First hole band in a continuum model of alternately twisted trilayer MoSe₂ at 2°

Take a moiré period of 9.4 nm and a mass of 0.6 mₑ, rounded so that a wave p = (h, j), in reciprocal vectors 60° apart, costs 38|p|² = 38(h² + hj + j²) meV. Summing over g = (1, 0), (−1, 1), (0, −1), and with illustrative couplings, one valley's holes see −42 Σ cos(g·r + 50°) in layer 1, −84 Σ cos(g·r − 50°) in layer 2 and −42 Σ cos(g·r + 50°) in layer 3. Tunnelling out of layer 2 multiplies by −6 Σ exp(iq·r), over q = (−1/3, −1/3), (2/3, −1/3), (−1/3, 2/3). Bloch vector k has p = k + G + K in layers 1 and 3 and k + G − K in layer 2, with K = (1/3, 1/3). G is any reciprocal vector. With bands E₁(k) ≤ E₂(k) ≤ …, bound the first one's width W and the gap Δ = min E₂ − max E₁, and test whether the band is topological.

Bounds not marked as approximate are rounded outwards (lower ones down, upper ones up), scaled squared distances up and margins down. Percentages and bounds on W and Δ come from the printed numbers.

The potential is at least −162 and the tunnelling at most 25.5 in norm, so H ≥ 38|p|² − 187.5. Using that on the waves beyond a cutoff, in the Schur complement, gives a lower matrix to set against Ritz's. At Γ and ±K, combine each wave with its turns by 120°, which takes (1, 0) to (−1, 1), and by 240°, weighted by 1, ωᵐ and ω²ᵐ, with ω = exp(2πi/3). H conserves this rotation index m, and the waves with |p|² ≤ 1/3 give these small matrices:

k | m | layer: diagonal entry | size of coupling | lowest level ≤ | with more waves
Γ | 0 | 1: 38/3 − 42 cos 50° ≈ −14.3304; 2: 38/3 − 84 cos 50° ≈ −41.3275; 3: 38/3 − 42 cos 50° ≈ −14.3304 | 12, 12 | −49.513 | [−97.277, −97.276]
Γ | 1 | 1: 38/3 − 42 cos 170° ≈ 54.029; 2: 38/3 − 84 cos 170° ≈ 95.391; 3: 38/3 − 42 cos 170° ≈ 54.029 | 6, 6 | 52.356 | [−36.810, −36.809]
Γ | 2 | 1: 38/3 − 42 cos 290° ≈ −1.698; 2: 38/3 − 84 cos 290° ≈ −16.063; 3: 38/3 − 42 cos 290° ≈ −1.698 | 6, 6 | −19.997 | [−45.950, −45.949]
K | 0 | 1: 38/3 − 42 cos 50° ≈ −14.330; 2: 0; 3: 38/3 − 42 cos 50° ≈ −14.330 | 6√3, 6√3 | −23.515 | [−97.442, −97.441]
K | 1 | 1: 38/3 − 42 cos 290° ≈ −1.698; 3: 38/3 − 42 cos 290° ≈ −1.698 | 0 | −1.698 | [−36.407, −36.406]
K | 2 | 1: 38/3 − 42 cos 170° ≈ 54.029; 3: 38/3 − 42 cos 170° ≈ 54.029 | 0 | 54.029 | [−36.391, −36.390]
−K | 0 | 1: 0; 2: 38/3 − 84 cos 50° ≈ −41.3275; 3: 0 | 6√3, 6√3 | −46.021 | [−97.297, −97.296]
−K | 1 | 2: 38/3 − 84 cos 290° ≈ −16.063 | – | −16.063 | [−45.719, −45.718]
−K | 2 | 2: 38/3 − 84 cos 170° ≈ 95.391 | – | 95.391 | [−36.676, −36.675]

In the whole zone |k| ≤ 1/√3, and one lower matrix serves for all levels below −35 if the omitted waves lie higher:

waves | omitted waves at least | upper − lower for E₁ and E₂ at the corners
36 | 38(√(13/3) − 1/√3)² − 187.5 ≈ −102 | no bound
63 | 38(√(19/3) − 1/√3)² − 187.5 ≈ −45 | no bound
108 | 38(√(31/3) − 1/√3)² − 187.5 ≈ 77 | up to about 1.9
162 | 38(√(49/3) − 1/√3)² − 187.5 ≈ 269 | up to about 0.024
270 | 38(√(76/3) − 1/√3)² − 187.5 ≈ 567 | up to about 9.2×10⁻⁵

The rotations and a mirror with complex conjugation leave 1/6 of the zone, a triangle with corners Γ = (0, 0), K′ = (2/3, −1/3) and K = (1/3, 1/3) (K′ is equivalent to −K). Cut it into cells, and let μ ≤ E₁ be the lower matrix's least eigenvalue. For any point c, μ − 38|k − c|² is concave in k, so its least value at the corners bounds the whole cell. With rounded entries, four triangles give E₁ ≥ −99.776:

corners | μ there | c | 38 × squared distance to c | least difference
Γ, (1/3, −1/6), (1/6, 1/6) | −97.277, −97.304, −97.353 | (0.17, 0) | 1.099, 1.035, 1.035 | −98.388
(1/6, 1/6), (1/3, −1/6), K | −97.353, −97.304, −97.442 | (0.33, 0.09) | 0.762, 2.472, 2.282 | −99.776
(1/3, −1/6), (1/2, 0), K | −97.304, −97.360, −97.442 | (0.33, 0.09) | 2.472, 0.825, 2.282 | −99.776
(1/3, −1/6), K′, (1/2, 0) | −97.304, −97.297, −97.360 | (0.5, −0.16) | 1.100, 1.100, 0.973 | −98.404

From above, freeze each cell's lowest state at its centre. Its energy is convex in k, so the corners prove E₁ ≤ −94.803:

corners | frozen state's energy there
Γ, (1/3, −1/6), (1/6, 1/6) | −96.204, −96.245, −96.275
(1/6, 1/6), (1/3, −1/6), K | −97.007, −94.803, −95.020
(1/3, −1/6), (1/2, 0), K | −94.807, −97.014, −95.016
(1/3, −1/6), K′, (1/2, 0) | −96.250, −96.229, −96.284

E₂ is bounded from below like E₁, after adding to the lower matrix a large multiple of the projector on the centre's lowest state, which has rank one. Conversely, E₁ ≤ −97.44136 at K, E₁ ≥ −97.27688 at Γ and E₂ ≤ −45.94974 at Γ, so Δ ≤ 51.32714 and W ≥ 0.16448. The slack is the distance to that, as a share of it. Now bisect the worst cell repeatedly, each half keeping its parent's bound if that is better. Here the corner values and distances aren't rounded.

triangles, at most | min E₁ ≥ | max E₁ ≤ | min E₂ ≥ | W ≤ | slack | time
4 | −99.749 | −94.803 | −46.848 | 4.946 | 2907% | 2.2 s
16 | −98.002 | −96.655 | −45.974 | 1.347 | 719% | 9.2 s
64 | −97.507 | −97.133 | −45.950 | 0.374 | 127% | 39 s
256 | −97.4415 | −97.2672 | −45.9498 | 0.1743 | 6.0% | 100 s
1024 | −97.44147 | −97.27687 | −45.94975 | 0.16460 | 0.073% | 150 s

So 0.16448 ≤ W ≤ 0.16460 and 51.32712 ≤ Δ ≤ 51.32714 meV. The band is isolated, with Δ/W ≥ 311, and has m = 0, 0 and 0 at Γ, K and −K. Up to sign, their sum is the Chern number modulo 3, so that is a multiple of 3, perhaps zero.

As the bias (half of which is added to layer 1, and half taken from the last layer) varies from its 0 meV, these are the lowest state's m and the least margin by which it lies below the next:

bias | Γ | K | −K
0 | 0, by 51 | 0, by 61 | 0, by 51
5 | 0, by 51 | 0, by 61 | 0, by 51
15 | 0, by 51 | 0, by 60 | 0, by 51
40 | 0, by 51 | 0, by 51 | 0, by 49
80 | 0, by 37 | 0, by 37 | 0, by 34